Two-electron density-matrix bounds for azete (C₃H₃N), (8e, 8o)

The model geometry is planar Cs, with these bond lengths in Å: C1–C2 1.33; C1–C3 1.53; C2–N 1.53; C3–N 1.27; C1–H1 1.07; C2–H2 1.07; C3–H3 1.08. Angles: C3–C1–C2 86°, H1–C1–C2 137°, H2–C2–C1 140°, H3–C3–C1 136°. H is the Coulomb Hamiltonian of 8 electrons in the 8 natural orbitals of a ¹A′ CASSCF/def2-SVP solution, with 10 inner orbitals (10 a′) kept full. This finite model is defined by its integrals in double precision, and its lower bounds say nothing about the continuum.

Orbitals (Cs labels; main atomic weights):
1 (a′): σ(C2–H2); H2 1s 43%, C2 2p 35%
2 (a′): σ(C2–N); N 2p 52%, C2 2p 34%
3 (a″): π(C–C, C–N); N 2p 27%, C3 2p 26%, C2 2p 24%
4 (a″): mixed π; C1 2p 28%, N 2p 27%, C2 2p 25%
5 (a″): mixed π; C2 2p 29%, C3 2p 27%, C1 2p 24%
6 (a″): π*(C–C, C–N); C3 2p 27%, C1 2p 25%, N 2p 25%
7 (a′): σ*(C2–N); C2 2p 34%, N 2p 34%, C2 2s 18%
8 (a′): σ*(C2–H2); H2 1s 51%, C2 2p 31%

The determinant Φ with occupations |22220000⟩ lies at −169.5082 hartree. E is H's lowest singlet eigenvalue, in millihartree (mEh) from there, and −E will be called the correlation energy. How closely does each positivity condition bound E, and what does it forbid?

Energy bounds are rounded outwards (lower ones down, upper ones up). The gaps and percentages that follow come from the printed numbers, and are rounded down where marked ≥.

⟨H⟩ is linear in the one- and two-electron density matrices (the moments), so its minimum under conditions that every state obeys is a lower bound, here certified in interval arithmetic. The minimizing moments are called the optimum. With annihilators a, occupations n = a†a and their total N, ⟨B†B⟩ ≥ 0 for any linear combination B of monomials aa (D), a†a† (Q) or a†a (G). For aaa (T1) or a†aa (T2), the three-electron terms cancel in ⟨B†B + BB†⟩ ≥ 0. The moments are spin-invariant, and obey the sum rules ⟨X(N − 8)⟩ = ⟨XS_z⟩ = 0 for X = 1 or a†a. So the 8 electrons form 10 singlet and 18 triplet pairs, as do the 8 holes. The 580 distinct moments fill blocks of these sizes.
operators | A′ | A″
D, Q, spin 0 | 20 | 16
D, Q, spin 1 | 12 | 16
G, spin 0 | 32 | 32
G, spin 1 | 32 | 32
T1, spin 1/2 | 84 | 84
T1, spin 3/2 | 28 | 28
T2, spin 1/2 | 256 | 256
T2, spin 3/2 | 112 | 112

H couples Φ by V = 159 mEh to a function with occupations |22111100⟩ that lies Δ = 969 above it, so those two alone reach about Δ/2 − √(V² + Δ²/4) = −25. Full CI (900 ¹A′ functions) gives a state Ψ with the leading weights |22220000⟩ 0.865, |22111100⟩ 0.041, |22202000⟩ 0.037, |20220020⟩ 0.010, |22200200⟩ 0.0095, |22022000⟩ 0.0087 and occupations 1.981, 1.965, 1.924, 1.850, 0.148, 0.079, 0.036, 0.017. Ψ proves E ≤ −126.117 and is numerically exact, so a lower bound's gap to that is its own slack. Among cheaper upper bounds, CISD (81 functions) gives −115.9, CISDT (289 functions) gives −116.4 and CISDTQ (611 functions) gives −125.82.

In the ladder, Pauli caps each spin orbital at one electron. An eigenvalue is the least value of a condition's mean square over B with coefficients of norm 1, and the last column has those below −10⁻⁵ of the next two conditions, at each optimum.
conditions | E ≥ | gap | gap over −E | seconds | eigenvalues
D | −3933 | 3806.883 | 3019% | 0.3 | Q −3.0, G −12
D+Pauli | −2853 | 2726.883 | 2162% | 0.3 | Q −1.0, G −5.6
DQ | −809 | 682.883 | 541% | 0.4 | G −3.0, T1 −0.50
DG | −143.72 | 17.603 | 14% | 0.5 | Q −0.046, T1 −0.045
DQG | −139.13 | 13.013 | 10% | 0.6 | T1 −0.0089, T2 −0.013
DQG+T1 | −130.35 | 4.233 | 3.4% | 1.3 | T2 −0.0038
DQG+T2 | −126.627 | 0.510 | 0.40% | 8.0 | T1 −0.00010
DQG+T1+T2 | −126.615 | 0.498 | 0.39% | 8.8 | –

D alone lets orbital 1 [σ(C2–H2)] hold 3.95 electrons, and Pauli closes 28% of the D gap.

The D+Pauli optimum violates Q, for example on orbital 1 [σ(C2–H2)]. For B = a†₁↑a†₁↓, B†B = (1−n₁↑)(1−n₁↓) = 1 − n₁↑ − n₁↓ + n₁↑n₁↓ has the mean 0.008 in Ψ, but −0.980 in that optimum. In all, Q closes 75% of the D+Pauli gap. Imposing this inequality alone gives E ≥ −2379, or 23% of the gain from Q.

The DQ optimum violates G, for example on orbitals 1 [σ(C2–H2)], 3 [π(C–C, C–N)] and 8 [σ*(C2–H2)]. Take B₁ = a†₃↑a₈↓ and B₂ = a†₃↑a₁↓.
rounded mean of | Ψ | DQ
B₁†B₁ = (1−n₃↑)n₈↓ = n₈↓ − n₃↑n₈↓ | 0.001 | −0.093
B₂†B₂ = n₁↓(1−n₃↑) = n₁↓ − n₁↓n₃↑ | 0.037 | −0.151
B₁†B₂ = (1 − n₃↑)a†₈↓a₁↓ | 0.000 | −0.618
The last column's −0.151 for B₂ is already impossible, and the cross term makes it worse. For B = B₁ + B₂, ⟨B†B⟩ = −0.093 − 0.151 − 2×0.618 = −1.480, against 0.038 in Ψ. In all, G closes 98% of the DQ gap. Imposing this 2×2 block alone gives E ≥ −801, or 1.2% of the gain from G. All of G on these 3 orbitals gives E ≥ −800, or 1.3% of that gain.

The DG optimum violates Q, for example on orbitals 2 [σ(C2–N)] and 4, 5 [mixed π]. Take B₁ = a†₅↑a†₅↓, B₂ = a†₄↑a†₄↓ and B₃ = a†₂↑a†₂↓.
rounded mean of | Ψ | DG
B₁†B₁ = (1−n₅↑)(1−n₅↓) = 1 − n₅↑ − n₅↓ + n₅↑n₅↓ | 0.901 | 0.885
B₂†B₂ = (1−n₄↑)(1−n₄↓) = 1 − n₄↑ − n₄↓ + n₄↑n₄↓ | 0.050 | 0.062
B₃†B₃ = (1−n₂↑)(1−n₂↓) = 1 − n₂↑ − n₂↓ + n₂↑n₂↓ | 0.013 | 0.017
B₁†B₂ = a₅↓a₅↑a†₄↑a†₄↓ = a†₄↑a†₄↓a₅↓a₅↑ | −0.186 | −0.202
B₁†B₃ = a₅↓a₅↑a†₂↑a†₂↓ = a†₂↑a†₂↓a₅↓a₅↑ | −0.013 | −0.078
B₂†B₃ = a₄↓a₄↑a†₂↑a†₂↓ = a†₂↑a†₂↓a₄↓a₄↑ | 0.004 | −0.011
For B = B₁ + 3B₂ + 3B₃, the last column gives ⟨B†B⟩ = 0.885 + 9×0.062 + 9×0.017 − 6×0.202 − 6×0.078 − 18×0.011 = −0.282, against 0.346 in Ψ. In all, Q closes 26% of the DG gap. Imposing this 3×3 block alone gives E ≥ −143.62, or 2.2% of the gain from Q. All of Q on these 3 orbitals gives E ≥ −143.61, or 2.4% of that gain.

The DQG optimum violates T1, for example on orbitals 3 [π(C–C, C–N)], 4 [mixed π] and 6 [π*(C–C, C–N)]. For B = a₆↑a₄↑a₃↑ (braces are anticommutators), {B†, B} = n₃↑n₄↑n₆↑ + (1−n₃↑)(1−n₄↑)(1−n₆↑) = 1 − n₃↑ − n₄↑ − n₆↑ + n₃↑n₄↑ + n₃↑n₆↑ + n₄↑n₆↑ has the mean 0.001 in Ψ, but −0.005 in that optimum. In all, T1 closes 67% of the DQG gap. Imposing this inequality alone gives E ≥ −138.63, or 5.7% of the gain from T1. All of T1 on these 3 orbitals gives E ≥ −138.63, or 5.7% of that gain.

The DQG optimum violates T2, for example on orbitals 3 [π(C–C, C–N)], 4, 5 [mixed π] and 6 [π*(C–C, C–N)]. Take B₁ = a†₅↓a₆↑a₃↑ and B₂ = a†₃↓a₄↑a₃↑.
rounded mean of | Ψ | DQG
{B₁†, B₁} = n₃↑(1−n₅↓)n₆↑ + (1−n₃↑)n₅↓(1−n₆↑) = n₅↓ − n₃↑n₅↓ + n₃↑n₆↑ − n₅↓n₆↑ | 0.020 | 0.014
{B₂†, B₂} = n₃↑(1−n₃↓)n₄↑ + (1−n₃↑)n₃↓(1−n₄↑) | 0.003 | −0.001
{B₁†, B₂} = [n₃↑ + (1−n₃↑)]a†₃↓a†₆↑a₅↓a₄↑ = a†₃↓a†₆↑a₅↓a₄↑ | 0.005 | 0.009
The last column's −0.001 for B₂ is already impossible, and the cross term makes it worse. For B = B₁ − 2B₂, ⟨B†B + BB†⟩ = 0.014 − 4×0.001 − 4×0.009 = −0.026, against 0.012 in Ψ. In all, T2 closes 96% of the DQG gap. Imposing this 2×2 block alone gives E ≥ −138.96, or 1.4% of the gain from T2. All of T2 on these 4 orbitals gives E ≥ −138.24, or 7.1% of that gain.

The DQG+T1 optimum violates T2, for example on orbitals 4, 5 [mixed π], 6 [π*(C–C, C–N)], 7 [σ*(C2–N)] and 8 [σ*(C2–H2)]. Take B₁ = a†₄↓a₆↑a₄↑, B₂ = a†₅↓a₆↑a₅↑, B₃ = a†₇↓a₇↑a₆↑ and B₄ = a†₈↓a₈↑a₆↑.
rounded mean of | Ψ | DQG+T1
{B₁†, B₁} = n₄↑(1−n₄↓)n₆↑ + (1−n₄↑)n₄↓(1−n₆↑) = n₄↓ − n₄↑n₄↓ + n₄↑n₆↑ − n₄↓n₆↑ | 0.018186 | 0.016034
{B₂†, B₂} = n₅↑(1−n₅↓)n₆↑ + (1−n₅↑)n₅↓(1−n₆↑) | 0.004677 | 0.005040
{B₃†, B₃} = n₆↑n₇↑(1−n₇↓) + (1−n₆↑)(1−n₇↑)n₇↓ | 0.004461 | 0.004871
{B₄†, B₄} = n₆↑n₈↑(1−n₈↓) + (1−n₆↑)(1−n₈↑)n₈↓ | 0.001850 | 0.001690
{B₁†, B₂} = [n₆↑ + (1−n₆↑)]a†₄↑a†₅↓a₅↑a₄↓ = a†₄↑a†₅↓a₅↑a₄↓ | 0.003854 | 0.005583
{B₁†, B₃} = −[n₆↑ + (1−n₆↑)]a†₄↑a†₇↓a₇↑a₄↓ = −a†₄↑a†₇↓a₇↑a₄↓ | −0.000552 | −0.000685
{B₁†, B₄} = −[n₆↑ + (1−n₆↑)]a†₄↑a†₈↓a₈↑a₄↓ = −a†₄↑a†₈↓a₈↑a₄↓ | −0.000085 | −0.000223
{B₂†, B₃} = −[n₆↑ + (1−n₆↑)]a†₅↑a†₇↓a₇↑a₅↓ = −a†₅↑a†₇↓a₇↑a₅↓ | 0.002274 | 0.002583
{B₂†, B₄} = −[n₆↑ + (1−n₆↑)]a†₅↑a†₈↓a₈↑a₅↓ = −a†₅↑a†₈↓a₈↑a₅↓ | 0.000534 | 0.000785
{B₃†, B₄} = [n₆↑ + (1−n₆↑)]a†₇↑a†₈↓a₈↑a₇↓ = a†₇↑a†₈↓a₈↑a₇↓ | −0.000891 | −0.001111
For B = 2B₁ − 5B₂ + 4B₃ + 5B₄, the last column gives ⟨B†B + BB†⟩ = 4×0.016034 + 25×0.005040 + 16×0.004871 + 25×0.001690 − 20×0.005583 − 16×0.000685 − 20×0.000223 − 40×0.002583 − 50×0.000785 − 40×0.001111 = −0.003768, against 0.066383 in Ψ. In all, T2 closes 88% of the DQG+T1 gap. Imposing this 4×4 block alone gains next to nothing. All of T2 on these 5 orbitals gains next to nothing.

The optima's moments, here and above, are uncertified. In this selection, n with no arrow counts both spins, and S is an orbital's spin.
rounded mean of | Ψ | DQG+T1+T2 | DQG+T1 | DQG | DQ
n₁ | 1.981 | 1.981 | 1.979 | 1.976 | 1.003
n₂ | 1.965 | 1.964 | 1.960 | 1.957 | 1.002
n₃ | 1.924 | 1.923 | 1.923 | 1.923 | 1.002
n₄ | 1.850 | 1.850 | 1.840 | 1.816 | 1.001
n₅ | 0.148 | 0.149 | 0.161 | 0.182 | 0.999
n₆ | 0.079 | 0.079 | 0.080 | 0.081 | 0.998
n₇ | 0.036 | 0.037 | 0.040 | 0.043 | 0.998
n₈ | 0.017 | 0.017 | 0.018 | 0.021 | 0.997
a†₅↑a†₅↓a₄↓a₄↑ | −0.186 | −0.187 | −0.185 | −0.207 | 0.190
a†₇↑a†₇↓a₂↓a₂↑ | −0.108 | −0.109 | −0.111 | −0.118 | −0.051
a†₆↑a†₆↓a₄↓a₄↑ | −0.097 | −0.097 | −0.097 | −0.099 | −0.176
S₅·S₆ | −0.030 | −0.030 | −0.028 | −0.029 | 0.587
S₃·S₄ | −0.030 | −0.029 | −0.028 | −0.030 | 0.021

So −126.615 ≤ E ≤ −126.117. CISD provably holds at least 115.9/139.13 ≥ 83.3% of the correlation energy by DQG, and 115.9/126.615 ≥ 91.5% by DQG+T1+T2.